A moment bootstrap for the attractive Hubbard model on the pyrochlore lattice at n = 3/2

Spin-½ electrons move on an infinite three-dimensional lattice with sites A, B, C and D in each cell. Each cell's bonds, with the far end's cell offset in brackets, are A–B, A–C, A–D, B–C, B–D, C–D, B–A(1,0,0), C–A(0,1,0), D–A(0,0,1), B–D(1,0,−1), B–C(1,−1,0), C–D(0,1,−1). Each site has six bonds.

  H = −Σ_bonds t T_ij + Σ_sites U d_i,

with T_ij = Σ_σ (c†_iσ c_jσ + h.c.), n_i = n_i↑ + n_i↓ and d_i = n_i↑ n_i↓. Here t = 1 and U = −6. There are n = 3/2 electrons per site, or 6 per cell, and e is the ground-state energy per site. Which families of operators raise the lower bound on e most?

Bounds on e are rounded outwards (lower ones down, upper ones up), and a tiny safety margin can shift even round values. Gaps and percentages come from the rounded bounds.

For any operators O_a, the matrix ⟨O_a† O_b⟩ is positive semidefinite. The expectation values (moments) of a ground state averaged over the symmetries of H obey this. So the least energy of all symmetric moments that do, and that have the given density, is a lower bound, which a sum of squares certifies. Sites are named by position, so B100 is site B of cell (1,0,0). The equation of motion
  [c↑(A111), H] = −[c↑(B011) + c↑(C101) + c↑(D110) + c↑(B111) + c↑(C111) + c↑(D111)] − 6 n↓(A111) c↑(A111)
suggests which O to try.

Positive density matrices on single bonds, kept throughout, give e ≥ −6.8424. At that optimum the amplitudes g = ⟨c†_i↑ c_j↑⟩ around a site have Σg² = 6 × 0.2425² ≈ 0.353, above Pauli's limit ⟨n↑⟩(1 − ⟨n↑⟩) = 0.750 × 0.250 ≈ 0.188. Operators are taken from windows: those of radius 0 to 2, counted in bonds, around the site A000 hold 1, 7 and 25 sites. Taking as O every c_i and c†_i in the largest window gives −5.4572. That optimum has Σg² = 6 × 0.0833² ≈ 0.042. The site is empty, spin up, spin down or doubly occupied with probabilities 0.243, 0.007, 0.007 and 0.743, for which Cauchy–Schwarz allows 0.007(√0.243 + √0.743)² ≈ 0.013, so no state has these moments. Adding b_iσ = (2n_i,−σ − 1)c_iσ gives −5.1497. With windows of radius 0, 1 and 2 this bound is −6.8424, −5.1894 and −5.1497.

Upper bounds come from trial states. Uncorrelated sites, filled at random so as to minimize just the on-site terms, have energy −4.5. A BCS state (on-site pair amplitudes up to 0.37) gives e ≤ −4.9963. Separate rods holding 17/24 of the bonds, in matrix-product states of bond dimension 50, give e ≤ −4.9106. A gap is the distance from a lower bound to −4.9963, relative to the energy −4.5 + 4.9963 = 0.4963 gained over the uncorrelated sites.

Each round now tries every remaining family and keeps the best. One-site operators fill the window of radius 2, and the others that of radius 1, which has 12 bonds. Here a pair i, j is a bond; a triple i, j, k is any three connected sites; l is two bonds from i; ñ_i = n_i − 1; S is the spin. Adjoints and all spin components are included. The 4-site ρ is the density matrix of the sites A000 B000 C000 D000. A ground state also has ⟨[H, O]⟩ = 0, which is tried for number-conserving O of low degree whose equation needs no new moments. Each entry is the rise of the rounded lower bound, in percent of the distance 0.1534 from −5.1497 to the upper bound, and 0 stands for anything under 0.05.
family | new moments at first | round 1 | round 2 | round 3 | round 4 | round 5 | round 6
{n_i, n_i², S_i, c†_i c_j} | 122 | 9.3 | 0 | 0.2 | 0 | 0.1 | 0.1
{c_i c_i, c_i c_j} | 42 | 0 | 0 | 0 | 0 | 0 | 0
ñ_i c_j | 76 | 52.3 | kept | kept | kept | kept | kept
S_i c_j | 87 | 45.6 | 5.3 | 3.1 | kept | kept | kept
c†_i c_j c_j | 77 | 6.8 | 8.4 | kept | kept | kept | kept
S_i S_j | 17 | 0 | 0 | 0 | 0 | 0 | 0.1
ñ_i ñ_j | 10 | 0 | 0 | 0 | 0 | 0.1 | 0
{c†_i b_j, b†_i b_j} | 132 | 0 | 0 | 0 | 0 | 0.1 | 0
S_i b_j | 87 | 1.1 | 6.1 | 2.3 | 0.7 | kept | kept
ñ_i ñ_j c_k | 348 | 0 | 0.3 | 0.2 | 0.1 | 0.2 | 0.4
ñ_i c_l | 86 | 0 | 0.3 | 0.1 | 0.1 | 0.1 | 0.1
S_i c_l | 93 | 0 | 0 | 0 | 0.1 | 0.1 | 0.1
4-site ρ | 69 | 0 | 0.1 | 0.5 | 0.5 | 0.4 | kept
⟨[H, O]⟩ = 0 | 0 | 0 | 0 | 0 | 0.1 | 0.1 | 0.2
Once ñ_i c_j is in, the gain from S_i b_j grows from 1.1% to 6.1%. Most of what S_i c_j offered in round 1 is also supplied by ñ_i c_j. Most of what {n_i, n_i², S_i, c†_i c_j} offered in round 1 is also supplied by ñ_i c_j.

In the ladder each row adds to those above it. The last columns are some uncertified means at one optimum. Sums and limits use their unrounded values.
added | moments | largest matrix | seconds for this solve alone | lower bound | gap | d_i | T_ij | S_i·S_j | Σg² | its Cauchy–Schwarz limit
bonds only | 10 | 4 | <0.1 | −6.8424 | 372% | 0.655 | 0.970 | −0.142 | 0.353 | 0.137
c_i | 23 | 25 | <0.1 | −5.4572 | 93% | 0.743 | 0.333 | −0.011 | 0.042 | 0.013
b_i | 52 | 50 | <0.1 | −5.1497 | 31% | 0.706 | 0.305 | −0.014 | 0.035 | 0.074
ñ_i c_j | 128 | 74 | 0.1 | −5.0694 | 15% | 0.702 | 0.286 | −0.016 | 0.031 | 0.080
c†_i c_j c_j | 222 | 98 | 0.3 | −5.0565 | 12% | 0.702 | 0.282 | −0.015 | 0.030 | 0.080
S_i c_j | 345 | 122 | 1 | −5.0517 | 11% | 0.703 | 0.279 | −0.011 | 0.029 | 0.079
S_i b_j | 507 | 146 | 2 | −5.0507 | 11% | 0.703 | 0.279 | −0.011 | 0.029 | 0.079
4-site ρ | 551 | 146 | 3 | −5.0501 | 11% | 0.702 | 0.278 | −0.011 | 0.029 | 0.079
ñ_i ñ_j c_k | 976 | 197 | 10 | −5.0495 | 11% | 0.702 | 0.279 | −0.011 | 0.029 | 0.079
all the others at once | 1638 | 233 | 22 | −5.0479 | 10% | 0.701 | 0.280 | −0.011 | 0.029 | 0.081
A spin with six neighbours has Σ_j S_i·S_j ≥ −2. In the row 'c_i', a site holds a spin with probability 0.014, which allows −0.028, yet the sum is −0.064. The later rows respect this to 0.01.

From the bound −5.0495 after round 6, leaving out c_i costs 0.0223; b_i costs 0.0207; ñ_i c_j costs 0.0138; c†_i c_j c_j costs 0.0087; S_i c_j costs 0.0024; 4-site ρ costs 0.0009; S_i b_j costs 0.0008; ñ_i ñ_j c_k costs 0.0006.

The gap 0.0516 of the best bound splits among the terms of H by the difference of their uncertified means:
term | coefficient per site | mean in the bound | in the best trial state | part of the gap
d_i | −6 | 0.7012 | 0.7014 | −0.001
T_ij | −3 | 0.2802 | 0.2627 | 0.053

Result: −5.0479 ≤ e ≤ −4.9963, a gap of 10%.